Building a superpotential for the exponential-cosine screened Coulomb potential, one function at a time

In the continuum in three dimensions, H = −½∇² + V(r) in atomic units, with V(r) = −e^(−0.25r) cos(0.25r)/r. Bound the lowest level E with ℓ = 0 by factorizing H. Errors are relative to the binding energy.

Bounds are rounded outwards (lower ones down, upper ones up). Errors come from the printed numbers, unless stated otherwise.

For ℓ = 0 and any φ(r), let A = d/dr − 1/r + φ. On reduced radial functions H = ½A†A + L, where L = V + ½(φ′ + 2φ/r − φ²), so E ≥ inf L (Barta), as A†A ≥ 0. If the solution of Au = 0 has a finite norm and energy, it gives the upper bound ⟨L⟩. Maximizing inf L is a convex problem. Of 27 candidate terms, each step adds the one that does best and can be rounded and proved in interval arithmetic, with near ties going to the shorter formula. A few of the others, picked by rank, are compared with it, using unrounded and uncertified optima. The tables give each step's bounds, L at a few radii, and the time to round and prove the lower bound. Errors are measured from the middle of the node count's interval.

1. Alone, 1/(5 + r) leaves an error of 30%. Using e^(−0.2r) instead would make it 1.2 times as large, and using a constant instead would make it 3.1 times as large. With φ = 6/(5 + r), L = 6/(r(5 + r)) − cos(0.25r)e^(−0.25r)/r − 21/(5 + r)² ≥ −0.339, tightest at r ≈ 0.94. Here u = r (5 + r)⁻⁶.
2. Adding r e^(−0.2r) removes 98% of the error. That gain would be 96% as large with r/(25 + r²), 82% with a constant and under 1% with 1/r. With φ = 5.005/(5 + r) + 0.187r e^(−0.2r), L = 0.2805e^(−0.2r) − 0.0187r e^(−0.2r) + 5.005/(r(5 + r)) − 0.0174845r²e^(−0.4r) − cos(0.25r)e^(−0.25r)/r − 0.935935r e^(−0.2r)/(5 + r) − 15.0275125/(5 + r)² ≥ −0.2634, tightest at r ≈ 0.34 and 1.6. Here u = r (5 + r)^(−5.005) exp(4.675e^(−0.2r) + 0.935r e^(−0.2r)).
3. Adding a constant removes 65% of the error. That gain would be 62% as large with r/√(4 + r²), 32% with r e^(−0.5r) and under 1% with 1/r. With φ = 3/(5 + r) + 0.105r e^(−0.2r) + 0.40284, L = 0.40284/r − 0.0811400328 + 0.1575e^(−0.2r) − 0.0527982r e^(−0.2r) + 3/(r(5 + r)) − 1.20852/(5 + r) − 0.0055125r²e^(−0.4r) − cos(0.25r)e^(−0.25r)/r − 0.315r e^(−0.2r)/(5 + r) − 6/(5 + r)² ≥ −0.26234, tightest at r ≈ 0.58 and 2.6.
4. Adding r e^(−0.5r) removes 99% of the error. That gain would be about as large with e^(−0.2r). With φ = 1.855/(5 + r) + 0.049024r e^(−0.2r) + 0.62906 + 0.017093r e^(−0.5r), φ′ = −1.855/(5 + r)² + 0.0098048(5 − r)e^(−0.2r) + 0.0085465(2 − r)e^(−0.5r) and L ≥ −0.261775, tightest at r ≈ 0.44, 1.6 and 3.8.

A validated node count gives −0.261768086 < E < −0.261768085.
step | lower | error | upper | error | L(0.2) | L(0.68) | L(1.4) | L(2.4) | L(5) | time
1 | −0.339 | 30% | −0.2517 | 3.8% | 0.242 | −0.320 | −0.316 | −0.234 | −0.108 | 10 ms
2 | −0.2634 | 0.62% | −0.261678 | 0.034% | −0.2628 | −0.2630 | −0.2632 | −0.2619 | −0.2308 | 50 ms
3 | −0.26234 | 0.22% | −0.2617648 | 0.0013% | −0.25749 | −0.26227 | −0.26180 | −0.26231 | −0.25526 | 70 ms
4 | −0.261775 | 0.0026% | −0.2617680795 | 2.3×10⁻⁶% | −0.2617194 | −0.2617704 | −0.2617744 | −0.2617682 | −0.2616896 | 0.2 s

Refitting without one term multiplies the final unrounded error by 35000 (1/(5 + r)), 570 (r e^(−0.2r)), 180 (a constant) and 81 (r e^(−0.5r)). At step 4 the dual optimum (uncertified), the lowest-energy distribution that these terms can't rule out, puts probabilities 0.234, 0.661 and 0.105 at r ≈ 0.440, 1.58 and 3.83. Its ⟨r⟩ ≈ 1.55 and ⟨V⟩ ≈ −0.740 compare with the true 1.55 and −0.741.